Temple and Schur bounds for Cu₄Ni as a square pyramid

Sites 1, 2, 3, 4 are Cu²⁺ (s = 1/2); site 5 is Ni²⁺ (s = 1). H = Σ J Sᵢ·Sⱼ over 8 bonds (model values, cm⁻¹):
J = 40 on 1–5, 3–5, 4–5
J = 30 on 2–5
J = 12 on 1–4
J = 10 on 1–2, 2–3, 3–4
Bound E(S), the lowest energy of total spin S, and find the ground state's spin.

Bounds are rounded outwards (lower ones down, upper ones up), and the squared elements w and the terms of Schur's sum are rounded up. Errors and differences come from the printed numbers.

With S(…) summing spins, H is H₀ = 10 S(1,3)·S(2,4) + 40 S(1,2,3,4)·S₅ plus V = 2 S₁·S₄ − 10 S₂·S₅. If S(1,3), S(2,4) and S(1,2,3,4) have spins a, b and c, H₀ has Kambe's levels ε = −5 a(a+1) − 5 b(b+1) − 15 c(c+1) + 20 S(S+1) − 40. Piece by piece,
  2 S₁·S₄ ≥ −2×(1/2)×(1/2 + 1) = −1.5
  −10 S₂·S₅ ≥ −10×(1/2)×1 = −5
So V ≥ −1.5 − 5 = −6.5.

By Weyl, a sector's nth level is at least its nth ε − 6.5; ρ is this bound for n = 2. Its first Kambe state has ⟨H⟩ = η ≥ E, where each bond of V adds J × projection factors × the dot product of the groups it joins. V's squared elements w to other states follow from 6j symbols, and only nonzero ones are listed. Temple gives E ≥ η − Σw/(ρ − η) if η < ρ. The Schur complement gives E ≥ L if L < ρ and Σ w/(ε − 6.5 − L) ≤ η − L.

S = 1, 6 multiplets: (a, b, c) = (1, 1, 2) at ε = −110, (1, 1, 1) at −50, (0, 1, 1) at −40, (1, 0, 1) at −40, …
  η = −110 + 2×(1/2)×(1/2) − 10×(1/4)×(−3) = −102, and ρ = −56.5.
  To (1, 1, 1) at −50: w = 10²×5/48 < 10.42
  To (1, 0, 1) at −40: w = 10²×5/24 < 20.84
  Temple: E ≥ −102 − 31.26/45.5 ≥ −102.688.
  Schur: L = −102.598 works, as 10.42/46.098 + 20.84/56.098 ≤ 0.2261 + 0.3715 = 0.5976 ≤ 0.598.

S = 0, 3 multiplets: (a, b, c) = (1, 1, 1) at ε = −90, (0, 1, 1) at −80, (1, 0, 1) at −80.
  η = −90 + 2×(1/2)×(1/2)×(−1) − 10×(1/4)×(−2) = −85.5, and ρ = −86.5.
  To (0, 1, 1) at −80: w = 2²×1/8 = 0.5
  To (1, 0, 1) at −80: w = (2 − 2×10)²×1/8 = 40.5
  Temple fails, as η ≥ ρ.
  Schur: L = −92.423 works, as 0.5/5.923 + 40.5/5.923 ≤ 0.0845 + 6.8378 = 6.9223 ≤ 6.923.

Diagonalization certifies −102.54978 ≤ E(1) ≤ −102.54977. Errors from that upper end, relative to η − E ≈ −102 + 102.54977 = 0.54977, with Schur and Ritz keeping the lowest Kambe states exactly:
  Weyl: ≥ −116.5 (2537%)
  Temple: ≥ −102.688 (25%)
  1 state: ≥ −102.598 (8.8%), ≤ −102 (100%)
  2 states: ≥ −102.593 (7.9%), ≤ −102.192 (65%)
  4 states: ≥ −102.54978 (<0.01%), ≤ −102.54973 (<0.01%)

For other spins Weyl gives E(2) ≥ −36.5 from (1, 1, 2), E(3) ≥ 83.5 from (1, 1, 2). So S = 1 is lowest, by between −92.423 + 102.54977 = 10.12677 and −85.5 + 102.54978 = 17.04978 cm⁻¹.